Do the charges −1, −0.95 and 3/2 bind at masses 1, 0.9 and 0.1?

In the 3D continuum (ħ = 1), three particles with masses 1, 0.9 and 0.1 and charges −1, −0.95 and 3/2 have
H = p₁²/2 + 5p₂²/9 + 5p₃² + 0.95/r₁₂ − 3/(2r₁₃) − 1.425/r₂₃.
E is the bottom of the spectrum at zero total momentum.

Final and intermediate bounds are rounded outwards (lower ones down, upper ones up), with their coefficients rounded in the safe direction. Percentages come from the printed numbers.

1. The threshold. The atom 13 has reduced mass 1/11 and energy −9/88 and the atom 23 has reduced mass 0.09 and energy −0.091378125, so binding means E < −9/88 ≈ −0.10227. Far away, particle 2 feels −0.475/r, which guarantees some binding but not how much.

2. One exponential. Any state's mean energy bounds E from above. Put r₁₂ = x + y, r₁₃ = x + z, r₂₃ = y + z, with volume r₁₂r₁₃r₂₃ dx dy dz. For the weight exp(−αx − βy − γz), let Π = αβγ. In units of 1/Π³, the overlap (the integral of 1) is 2(α + β + γ)(αβ + αγ + βγ) − 4Π, and the integral of 1/r₁₂ is 2α²β² + (α + β + γ)Π. By parts, ψ = e^(−F) has ⟨p²⟩ = ⟨∇²F⟩/2. Between two exponentials with exponents a, b and a′, b′ at a particle, its p² gives (a + b)(a′ + b′) − (ab′ + a′b)(1 − cos θ), with θ the angle there, and the integral of 1 − cos θ₁ is 4α²(β + γ). Take ψ = exp(−r₁₂ − 3r₁₃ − 5r₂₃/2).
ψ² has (α, β, γ) = (8, 7, 11), Π = 616 and overlap 2·26·221 − 4·616 = 9028. 1/r₁₂ gives 2·56² + 16016 = 22288, 1/r₁₃ gives 2·88² + 16016 = 31504 and 1/r₂₃ gives 2·77² + 16016 = 27874.
Then p₁² gives 22288 + 3·31504 = 116800, p₂² gives 22288 + (5/2)·27874 = 91973 and p₃² gives 3·31504 + (5/2)·27874 = 164197. The kinetic energy is (1/2)·116800 + (5/9)·91973 + 5·164197 = 8374330/9 and the net attraction is −0.95·22288 + (3/2)·31504 + 1.425·27874 = 65802.85.
Multiplying the exponents by λ gives ⟨H⟩ ≤ 103.067λ² − 7.28875λ. At λ ≈ 0.03536, E ≤ −7.28875²/(4·103.067) ≤ −0.12886. That is 26.0% below −9/88.

3. Two exponentials. Take ψ = φ + 0.8χ, with φ = exp(−2r₁₂ − 7r₁₃ − 2r₂₃) and χ = exp(−2r₁₂ − 2r₁₃ − 7r₂₃).
φ² has (α, β, γ) = (18, 8, 18), Π = 2592 and overlap 2·44·612 − 4·2592 = 43488. 1/r₁₂ gives 2·144² + 114048 = 155520, 1/r₁₃ gives 2·324² + 114048 = 324000 and 1/r₂₃ gives 2·144² + 114048 = 155520.
Then p₁² gives 2·155520 + 7·324000 = 2579040, p₂² gives 2·155520 + 2·155520 = 622080 and p₃² gives 7·324000 + 2·155520 = 2579040. The kinetic energy is (1/2)·2579040 + (5/9)·622080 + 5·2579040 = 14530320 and the net attraction is −0.95·155520 + (3/2)·324000 + 1.425·155520 = 559872.
φχ has (α, β, γ) = (13, 13, 18), Π = 3042 and overlap 2·44·637 − 4·3042 = 43888. 1/r₁₂ gives 2·169² + 133848 = 190970, 1/r₁₃ gives 2·234² + 133848 = 243360 and 1/r₂₃ gives 2·234² + 133848 = 243360. The three 1 − cos θ give 20956, 20956 and 33696.
Then p₁² gives 36·43888 − 18·20956 = 1202760, p₂² gives 36·43888 − 18·20956 = 1202760 and p₃² gives 81·43888 − 53·33696 = 1769040. The kinetic energy is (1/2)·1202760 + (5/9)·1202760 + 5·1769040 = 10114780 and the net attraction is −0.95·190970 + (3/2)·243360 + 1.425·243360 = 1060813/2.
χ² has (α, β, γ) = (8, 18, 18), Π = 2592 and overlap 2·44·612 − 4·2592 = 43488. 1/r₁₂ gives 2·144² + 114048 = 155520, 1/r₁₃ gives 2·144² + 114048 = 155520 and 1/r₂₃ gives 2·324² + 114048 = 324000.
Then p₁² gives 2·155520 + 2·155520 = 622080, p₂² gives 2·155520 + 7·324000 = 2579040 and p₃² gives 2·155520 + 7·324000 = 2579040. The kinetic energy is (1/2)·622080 + (5/9)·2579040 + 5·2579040 = 14639040 and the net attraction is −0.95·155520 + (3/2)·155520 + 1.425·324000 = 547236.
Relative to φ², the other two have the weights 1.6·(144/169)³ ≈ 0.9897998 and 0.64·1³ = 0.64. The sums are about 114760.7 for the norm, 33910910 for the kinetic energy and 1435099 for the attraction.
Multiplying the exponents by λ gives ⟨H⟩ ≤ 295.493λ² − 12.5051λ. At λ ≈ 0.02116, E ≤ −12.5051²/(4·295.493) ≤ −0.13230.

Result: E ≤ −0.13230. The system is bound by at least 0.13230 − 9/88 ≥ 0.03002, or about 29.4% of the atom's binding energy. A large basis gives −0.14034 (uncertified), so the proof finds about 79% of the binding.
Step 3's state has ⟨1/r₁₂⟩ ≤ 0.0819, ⟨1/r₁₃⟩ ≈ 0.123 and ⟨1/r₂₃⟩ ≈ 0.111. So it stays below −9/88 while the coefficient of 1/r₁₂ is under 0.95 + 0.03002/0.0819 ≥ 1.31.

Second case. Three particles with masses 1, 0.9 and 0.1 and charges −1, −1.05 and 3/2 have
H = p₁²/2 + 5p₂²/9 + 5p₃² + 1.05/r₁₂ − 3/(2r₁₃) − 1.575/r₂₃.

1. The threshold. The atom 13 has reduced mass 1/11 and energy −9/88 and the atom 23 has reduced mass 0.09 and energy −0.111628125, so binding means E < −0.111628125. Far away, particle 1 feels −0.45/r, which guarantees some binding but not how much.

2. One exponential. Take ψ = exp(−r₁₂ − 3r₁₃ − 7r₂₃/2).
ψ² has (α, β, γ) = (8, 9, 13), Π = 936 and overlap 2·30·293 − 4·936 = 13836. 1/r₁₂ gives 2·72² + 28080 = 38448, 1/r₁₃ gives 2·104² + 28080 = 49712 and 1/r₂₃ gives 2·117² + 28080 = 55458.
Then p₁² gives 38448 + 3·49712 = 187584, p₂² gives 38448 + (7/2)·55458 = 232551 and p₃² gives 3·49712 + (7/2)·55458 = 343239. The kinetic energy is (1/2)·187584 + (5/9)·232551 + 5·343239 = 1939182 and the net attraction is −1.05·38448 + (3/2)·49712 + 1.575·55458 = 121543.95.
Multiplying the exponents by λ gives ⟨H⟩ ≤ 140.155λ² − 8.78461λ. At λ ≈ 0.03134, E ≤ −8.78461²/(4·140.155) ≤ −0.13765. That is 23.3% below −0.111628125.

3. Two exponentials. Take ψ = φ + 0.8χ, with φ = exp(−2r₁₂ − 8r₁₃ − 3r₂₃) and χ = exp(−2r₁₂ − 2r₁₃ − 8r₂₃).
φ² has (α, β, γ) = (20, 10, 22), Π = 4400 and overlap 2·52·860 − 4·4400 = 71840. 1/r₁₂ gives 2·200² + 228800 = 308800, 1/r₁₃ gives 2·440² + 228800 = 616000 and 1/r₂₃ gives 2·220² + 228800 = 325600.
Then p₁² gives 2·308800 + 8·616000 = 5545600, p₂² gives 2·308800 + 3·325600 = 1594400 and p₃² gives 8·616000 + 3·325600 = 5904800. The kinetic energy is (1/2)·5545600 + (5/9)·1594400 + 5·5904800 = 298643200/9 and the net attraction is −1.05·308800 + (3/2)·616000 + 1.575·325600 = 1112580.
φχ has (α, β, γ) = (14, 15, 21), Π = 4410 and overlap 2·50·819 − 4·4410 = 64260. 1/r₁₂ gives 2·210² + 220500 = 308700, 1/r₁₃ gives 2·294² + 220500 = 393372 and 1/r₂₃ gives 2·315² + 220500 = 418950. The three 1 − cos θ give 28224, 31500 and 51156.
Then p₁² gives 40·64260 − 20·28224 = 2005920, p₂² gives 50·64260 − 22·31500 = 2520000 and p₃² gives 110·64260 − 70·51156 = 3487680. The kinetic energy is (1/2)·2005920 + (5/9)·2520000 + 5·3487680 = 19841360 and the net attraction is −1.05·308700 + (3/2)·393372 + 1.575·418950 = 3703077/4.
χ² has (α, β, γ) = (8, 20, 20), Π = 3200 and overlap 2·48·720 − 4·3200 = 56320. 1/r₁₂ gives 2·160² + 153600 = 204800, 1/r₁₃ gives 2·160² + 153600 = 204800 and 1/r₂₃ gives 2·400² + 153600 = 473600.
Then p₁² gives 2·204800 + 2·204800 = 819200, p₂² gives 2·204800 + 8·473600 = 4198400 and p₃² gives 2·204800 + 8·473600 = 4198400. The kinetic energy is (1/2)·819200 + (5/9)·4198400 + 5·4198400 = 213606400/9 and the net attraction is −1.05·204800 + (3/2)·204800 + 1.575·473600 = 838080.
Relative to φ², the other two have the weights 1.6·(440/441)³ ≈ 1.5891403 and 0.64·(11/8)³ = 1.66375. The sums are about 267660.56 for the norm, 104200800 for the kinetic energy and 3978112.8 for the attraction.
Multiplying the exponents by λ gives ⟨H⟩ ≤ 389.303λ² − 14.8625λ. At λ ≈ 0.01909, E ≤ −14.8625²/(4·389.303) ≤ −0.14185.

Result: E ≤ −0.14185. The system is bound by at least 0.14185 − 0.111628125 ≥ 0.03022, or about 27.1% of the atom's binding energy. A large basis gives −0.15071 (uncertified), so the proof finds about 77% of the binding.
Step 3's state has ⟨1/r₁₂⟩ ≤ 0.0814, ⟨1/r₁₃⟩ ≈ 0.113 and ⟨1/r₂₃⟩ ≈ 0.127. So it stays below −0.111628125 while the coefficient of 1/r₁₂ is under 1.05 + 0.03022/0.0814 ≥ 1.42.